Weighted clusters for the transverse-field Ising antiferromagnet on the ruby lattice with centred hexagons, J = (1, 0.4, 0.6), h = 0.8

Spins 1/2 with Pauli matrices X, Y, Z sit on the infinite ruby lattice with centred hexagons. Its 2D cell has seven sites (A, B1 to B6), and B5(0,1) is B5 shifted by (0,1) cells. Each cell's 18 bonds form three symmetry classes:
class 1, J₁ = 1: B1–B2, B1–B3, B2–B3, B4–B5, B4–B6, B5–B6 (making triangles)
class 2, J₂ = 0.4: B1–B4, B1–B5(0,1), B2–B4(1,0), B2–B6(0,1), B3–B5(1,0), B3–B6 (making hexagons)
class 3, J₃ = 0.6: A–B1, A–B2(−1,0), A–B3(−1,1), A–B4, A–B5(0,1), A–B6(−1,1) (spokes, making six-arm stars)
H = Σ J ZᵢZⱼ − h Σ Xᵢ counts each bond once, with h = 0.8. Bound the ground-state energy per site, e.

Bounds are rounded outwards (lower ones down, upper ones up). Unless stated otherwise, gaps and percentages come from the printed numbers.

Let z₁, z₂, z₃ be the means of ⟨ZZ⟩ over each class and x(A), x(B) those of ⟨X⟩ over each letter's sites. Then e = (6/7)z₁ + (12/35)z₂ + (18/35)z₃ − (4/35)x(A) − (24/35)x(B). A site's X term anticommutes with its half of its bonds, of norm 1.8 at an A site and 1.7 at a B site. Their squares add, so e ≥ −(1/7)√(0.8² + 1.8²) − (6/7)√(0.8² + 1.7²) ≥ −1.8919.

Any state bounds e from above. These repeat a unit along the given cell vectors, perhaps with commuting or disjoint gates on top, so that interval arithmetic can evaluate them on the infinite lattice.
optimized unit | repeated by | e ≤
21 unentangled spins | (1,1) (1,−2) | −0.9720
21 spins with 54 commuting gates exp(−iθSᶻSᶻ), one a bond, in local axes | (1,1) (1,−2) | −1.0316
one 15-site and one 13-site cluster | (2,−2) (1,1) | −1.0190
one 15-site and two 3-site clusters joined by three 4-site gates | (1,1) (1,−2) | −1.0420

For Anderson's cluster bound, spread one cell's total couplings, 6 for z₁, 2.4 for z₂, 3.6 for z₃, −0.8 for x(A) and −4.8 for x(B), over the matching terms in a cluster, to make an operator W. Averaged over its symmetry copies, ⟨W⟩ = 7e in the ground state, so e ≥ λ/7 for its lowest eigenvalue λ. The weights can be tuned, and other terms added with weights that cancel over equivalent places, since neither changes that average. These are five of 38 clusters tried with tuned weights, each the best trade-off of bound and simplicity in its size range, except IV, picked as a weaker contrast:
I, A with four of its six neighbours and two further sites: A, B1, B4, B5(0,1), B6(−1,1), B2, B3
II, a triangle with six of its eight neighbours: A, B1, B4, B2(−1,0), B5(0,1), B3, B6, B2, B5
III, a triangle with its eight neighbours: A, B1, B4, B2(−1,0), B5(0,1), B3(−1,1), B6(−1,1), B3, B6, B2, B5
IV, a class-2 bond with its seven neighbours and two further sites: B1, B4, A, B3, B6, B2, B5, B2(−1,0), B5(0,1), A(1,0), A(0,−1)
V, A with its six neighbours and six further sites: A, B1, B4, B5(0,1), B6(−1,1), B2(−1,0), B3(−1,1), B2, B3, B6, B6(0,1), B5, B4(0,1)

The table has certified lower bounds on e, with the number of free weights in brackets. The gap is from a row's best bound to the best trial state's energy, relative to that energy's magnitude, 1.0420.
cluster | sites | bonds by class | equal weights | tuned weights | added pair terms | added three-site terms | gap | seconds
I | 7 | 3+2+4 | −1.2202 | −1.1106 (6) | −1.0894 (15) | −1.0878 (30) | 4.4% | 0.6
II | 9 | 6+4+4 | −1.1449 | −1.0919 (8) | −1.0805 (30) | −1.0796 (126) | 3.6% | 7
III | 11 | 6+7+6 | −1.1152 | −1.0849 (12) | −1.0709 (58) | not run | 2.8% | 7
IV | 11 | 6+4+6 | −1.1785 | −1.0915 (10) | −1.0777 (46) | not run | 3.4% | 7
V | 13 | 9+8+6 | −1.1098 | −1.0805 (16) | not run | not run | 3.7% | 16
On III, tuned weights close 41% of the gap from −1.1152 and added pair terms 19%.

Number the sites of III from 1 to 11. Each row's terms share its weight evenly.
for | terms | equal weight | mean in a ground state of that W | tuned weight
z₁ | 2–8, 3–9 | 2 | −0.403 | 2.24
z₁ | 2–10, 3–11 | 2 | −0.263 | 2.16
z₁ | 8–10, 9–11 | 2 | −0.248 | 1.6
z₂ | 2–3 | 12/35 | −0.334 | 1.06
z₂ | 2–5, 3–4 | 24/35 | −0.257 | 1.02
z₂ | 4–7, 5–6 | 24/35 | −0.205 | 0.19
z₂ | 6–7 | 12/35 | −0.200 | 0.03
z₂ | 8–9 | 12/35 | −0.472 | 0.1
z₃ | 1–2, 1–3 | 1.2 | −0.212 | 2.22
z₃ | 1–4, 1–5 | 1.2 | −0.243 | 0.93
z₃ | 1–6, 1–7 | 1.2 | −0.245 | 0.45
x(A) | 1 | −0.8 | 0.771 | −0.8
x(B) | 2, 3 | −0.96 | 0.693 | −3.55
x(B) | 4, 5 | −0.96 | 0.868 | −0.39
x(B) | 6, 7 | −0.96 | 0.881 | 0
x(B) | 8, 9 | −0.96 | 0.727 | −0.56
x(B) | 10, 11 | −0.96 | 0.852 | −0.3
Equal weights let z₁ be −0.403 on 2–8 but −0.248 on the equivalent 8–10. Tuning gives these two terms the weights 1.1 and 0.80, and both means become −0.290 in a mixture of the tuned W's lowest states. With these rounded weights, interval Cholesky factorization proves W ≥ −7.5972, so e ≥ −1.0854. The table's −1.0849 comes from a separate certificate, with the weights tuned to seven decimals.

That optimum still tells apart operators that the lattice makes equivalent. Added terms equalize the sets (a), (b) and (c) in turn, each the best of up to four tried, using eight of the 46 further free weights.
set | added terms | mean just before its turn | weight
(a) | Y₂Y₈, Y₃Y₉ | 0.266 | −0.22
(a) | Y₂Y₁₀, Y₃Y₁₁ | 0.261 | −0.23
(a) | Y₈Y₁₀, Y₉Y₁₁ | 0.468 | 0.45
(b) | Z₂Z₄, Z₃Z₅ | 0.331 | 0.1
(b) | Z₂Z₆, Z₃Z₇ | 0.270 | −0.26
(b) | Z₄Z₆, Z₅Z₇ | 0.471 | 0.16
(c) | Y₂Y₃ | 0.166 | 0.13
(c) | Y₂Y₅, Y₃Y₄ | 0.140 | −0.14
(c) | Y₄Y₇, Y₅Y₆ | 0.176 | 0.01
(c) | Y₆Y₇ | 0.212 | 0
(c) | Y₈Y₉ | 0.098 | 0
The 17 earlier weights are now 2.08, 2.08, 1.84, 1.35, 0.89, 0.09, 0.07, 0, 2.33, 0.8, 0.47, −0.8, −3.61, −0.02, −0.01, −0.58, −0.58. With this rounding, W ≥ −7.5115, so e ≥ −1.0731, a gain of 0.0123. With unrounded weights, the three steps bring 64.6%, 32.7% and 2.7% of the gain. The table's −1.0709 comes from a separate certificate, with all 58 free weights tuned to seven decimals.

The best lower bound is the table's entry for III with added pair terms, whose certificate isn't printed. So −1.0709 ≤ e ≤ −1.0420, which is 0.0700 to 0.0989 below the unentangled state's −0.9720. Diagonalizing 14 sites with periods (1,0) (1,−2) gives an uncertified −1.0458.
uncertified mean | optimum of cluster III | best trial state | difference × coefficient in e
z₁ | −0.2826 | −0.2802 | 0.0021
z₂ | −0.2911 | −0.2931 | −0.0007
z₃ | −0.2040 | −0.1612 | 0.0220
x(A) | 0.8099 | 0.8643 | −0.0062
x(B) | 0.7748 | 0.7580 | 0.0115
The last column adds up to 0.0287, which differs from cluster III's gap of 0.0289 owing to rounding.

Retuning cluster III, without added terms, at other values of h gives these bounds, beside some of its uncertified means:
h | e ≥ | x(A) | x(B)
0.2 | −0.6897 | 0.82 | 0.39
0.4 | −0.8006 | 0.77 | 0.60
0.6 | −0.9350 | 0.78 | 0.70
1 | −1.2463 | 0.85 | 0.83
1.2 | −1.4161 | 0.87 | 0.86
1.6 | −1.7725 | 0.91 | 0.91
Used as a trial state at another h, the original ground state has energy e + (−(1/7)x(A) − (6/7)x(B))(h − 0.8), which can't be below that row's bound. Since e ≤ −1.0420, h = 1.6 gives (1/7)x(A) + (6/7)x(B) ≤ (−1.7725 + 1.0420)/(−0.8) ≤ 0.914 and h = 0.4 gives (1/7)x(A) + (6/7)x(B) ≥ (−0.8006 + 1.0420)/0.4 ≥ 0.603.